Exactly solvable pieces for the spin-1/2 Heisenberg model on the triangle-decorated triangular lattice, J = (1, 1/2)

Spins 1/2 sit on the infinite triangular lattice with an extra site joined to both ends of every bond. Its 2D cell has four sites (A, B1 to B3), and A(1,0) is A shifted by (1,0) cells. Each cell's nine bonds form two symmetry classes:
class 1, J₁ = 1: A–A(1,0), A–A(0,1), A–A(1,−1) (original bonds, making a connected net)
class 2, J₂ = 1/2: A–B1, A–B1(1,−1), A–B2, A–B2(0,1), A–B3, A–B3(−1,0) (making a connected net)
H = Σ J Sᵢ·Sⱼ counts each bond once, with ħ = 1. Bound the ground-state energy per site, e.

Decimal bounds are rounded outwards (lower ones down, upper ones up). Gaps and percentages come from the printed numbers.

Let cₖ be the mean of ⟨S·S⟩ over class k. The classes have 3/4 and 3/2 bonds per site, so e = (3/4)c₁ + (3/4)c₂. An operator inequality on a small piece, averaged over its symmetry copies, constrains c₁ and c₂ in any state. Minimizing e under such constraints gives a lower bound. A piece's sites are numbered as listed, and a sum of spins shares its letter with its quantum number.

Single bonds allow −3/4 ≤ c₁, c₂ ≤ 1/4, so e ≥ −9/8, with the optimum c = (−3/4, −3/4).

Stars.
(a) On the twelve-arm star {A, B1, B2, B3, A(1,0), A(−1,0), A(0,1), A(0,−1), B2(0,1), B3(−1,0), A(1,−1), A(−1,1), B1(1,−1)}, K = S₂+…+S₁₃ and T = S₁+K give S₁·K = (1/2)T(T+1) − (1/2)K(K+1) − 3/8, with minimum −7/2 at (K, T) = (6, 11/2) (next −3 at (5, 9/2), then −5/2 at (4, 7/2)). Its six class-1 and six class-2 bonds give 6c₁ + 6c₂ ≥ −7/2, which the last optimum's −9 violates.
By (a), e = (1/8)(6c₁ + 6c₂) ≥ −7/16, now at c = (−1/3, −1/4).

Simplices.
(b) On the triangle {A, A(1,0), A(0,1)}, T = S₁+S₂+S₃ gives S₁·S₂ + S₁·S₃ + S₂·S₃ = (1/2)T(T+1) − 9/8, with minimum −3/4 at T = 1/2 (next 3/4 at 3/2). Its three bonds of class 1 give 3c₁ ≥ −3/4, which the last optimum's −1 violates.
(c) The triangle {A, B3, A(1,0)} has the levels of (b). Its bonds 1–3 (class 1) and 1–2, 2–3 (class 2) give c₁ + 2c₂ ≥ −3/4, which the last optimum's −5/6 violates.
By (b) and (c), e = (1/8)(3c₁) + (3/8)(c₁ + 2c₂) ≥ −3/32 − 9/32 = −3/8, now at c = (−1/4, −1/4).

Complete multipartite pieces.
(d) On the square {A, A(1,0), B3, A(0,1)} (opposite corners first), K = S₁+S₂, L = S₃+S₄ and T = K+L give K·L = (1/2)T(T+1) − (1/2)L(L+1) − (1/2)K(K+1), with minimum −2 at (K, L, T) = (1, 1, 0) (next −1 at (1, 1, 1)). Its bonds 1–4, 2–4 (class 1) and 1–3, 2–3 (class 2) give 2c₁ + 2c₂ ≥ −2, which the last optimum's −1 satisfies.
They gain nothing, as c = (−1/4, −1/4) still satisfies all 3 inequalities kept for these pieces. The others are 4c₁ ≥ −2, from equal weights on the square {A, A(1,0), A(0,1), A(1,−1)} (opposite corners first); and 4c₁ + 2c₂ ≥ −5/2, from equal weights on the complete bipartite graph of 2 + 3 sites {A, A(1,0), B3, A(0,1), A(1,−1)}.

Pieces with weighted inner bonds.
(e) On the 5-site piece {A, A(1,0), B3, A(0,1), A(1,−1)}, K = S₁+S₂, L = S₃+S₄+S₅ and T = K+L give 2K·L + 5S₁·S₂ = T(T+1) − L(L+1) + (3/2)K(K+1) − 15/4, with minimum −15/4 at (K, L, T) = (0, 1/2, 1/2), (0, 3/2, 3/2) and (1, 3/2, 1/2) (next −3/4 at (1, 1/2, 1/2) and (1, 3/2, 3/2)). Its bonds 1–2, 1–4, 1–5, 2–4, 2–5 (class 1) and 1–3, 2–3 (class 2), counted with their weights, give 13c₁ + 4c₂ ≥ −15/4, which the last optimum's −17/4 violates.
By (c) and (e), e = (27/88)(c₁ + 2c₂) + (3/88)(13c₁ + 4c₂) ≥ −81/352 − 45/352 = −63/176, now at c = (−9/44, −3/11).

Trial states give upper bounds.
Point the spins in a plane, with A at 0°, B1 at 120°, B2 at 120°, B3 at 120°, and turn them by 240° and 120° per cell along the two axes. Then c₁ = (1/4)cos 120° and c₂ = (1/4)cos 120°, so e ≤ −3/16 = −0.1875.
Put B3 down and A, B1 and B2 up, reversing with each step along the second axis. Then 2 of 3 and 4 of 6 bonds are antiparallel, so c = (−1/12, −1/12) and e ≤ −1/8 = −0.125.
On each antiparallel bond, with i up and j down, now apply exp(−2iθ SˣᵢSʸⱼ), and write s = sin θ, u = cos θ. These gates commute, and a partner of spin S shortens a site's mean spin by u^(2S). Summing 2S over a site's partners gives m = 8 (A), 1 (B1, B2) and 2 (B3). With g = uᵐ⁻¹, a gated bond's ⟨S·S⟩ is multiplied by gᵢgⱼ + s(gᵢ + gⱼ), and any other's by u^(2S) for each partner that its ends don't share:
  c₁ = (1/12)u¹⁰ − (1/6)u¹⁴ − (1/3)su⁷
  c₂ = −(1/12)u⁸ − (1/12)s − (1/12)su − (1/6)su⁷
At s = 0.25, c ≈ (−0.1122, −0.1386) and e ≤ −0.1881.
Or isolate the three-arm star {A, B1, B2, B3}, repeated in every cell. Rotation-averaged ground states make all other bonds vanish. On {A, B1, B2, B3}, K = S₂+S₃+S₄ and T = S₁+K give (1/2)S₁·K = (1/4)T(T+1) − (1/4)K(K+1) − 3/16, with minimum −5/8 at (K, T) = (3/2, 1). So e ≤ (−5/8)/4 = −5/32 = −0.15625.

Each row keeps the pieces above it, except in the last column. Gaps run from the exact fractions above to the −0.1881 of the gated state, relative to its magnitude.
pieces added | inequalities kept for these pieces (the strongest for each left side) | e ≥ | gap | e ≥ from these and single bonds
single bonds | 4 | −1.1250 | 498% | −1.1250
stars | 7 | −0.4375 | 133% | −0.4375
simplices | 2 | −0.3750 | 99% | −0.3750
complete multipartite pieces | 3 | −0.3750 | 99% | −0.7500
pieces with weighted inner bonds | 32 | −0.3580 | 90% | −0.3580
The last column also rests on:
  2c₁ + 4c₂ ≥ −3/2, from weights 1 (1–2, 1–3, 1–4, 1–5, 2–3, 4–5) on the bow tie {A, B1, A(−1,1), B2, A(0,−1)}
  for complete multipartite pieces, e = (3/8)(2c₁ + 2c₂) ≥ −3/4
  for pieces with weighted inner bonds, e = (27/176)(2c₁ + 4c₂) + (3/88)(13c₁ + 4c₂) ≥ −81/352 − 45/352 = −63/176
Of the inequalities kept in all rows together, 36 aren't printed above, as no bound in the table needs them.

So −0.3580 ≤ e ≤ −0.1881. The gated state leaves slack 0.3606 in (c) and 1.7370 in (e). Multiplied by 27/88 and 3/88, that is 65% and 35% of the gap of 0.1699. With e ≤ −0.1881, single bonds and the lettered inequalities force −0.250 ≤ c₁ ≤ 0.249; −0.500 ≤ c₂ ≤ 0.000.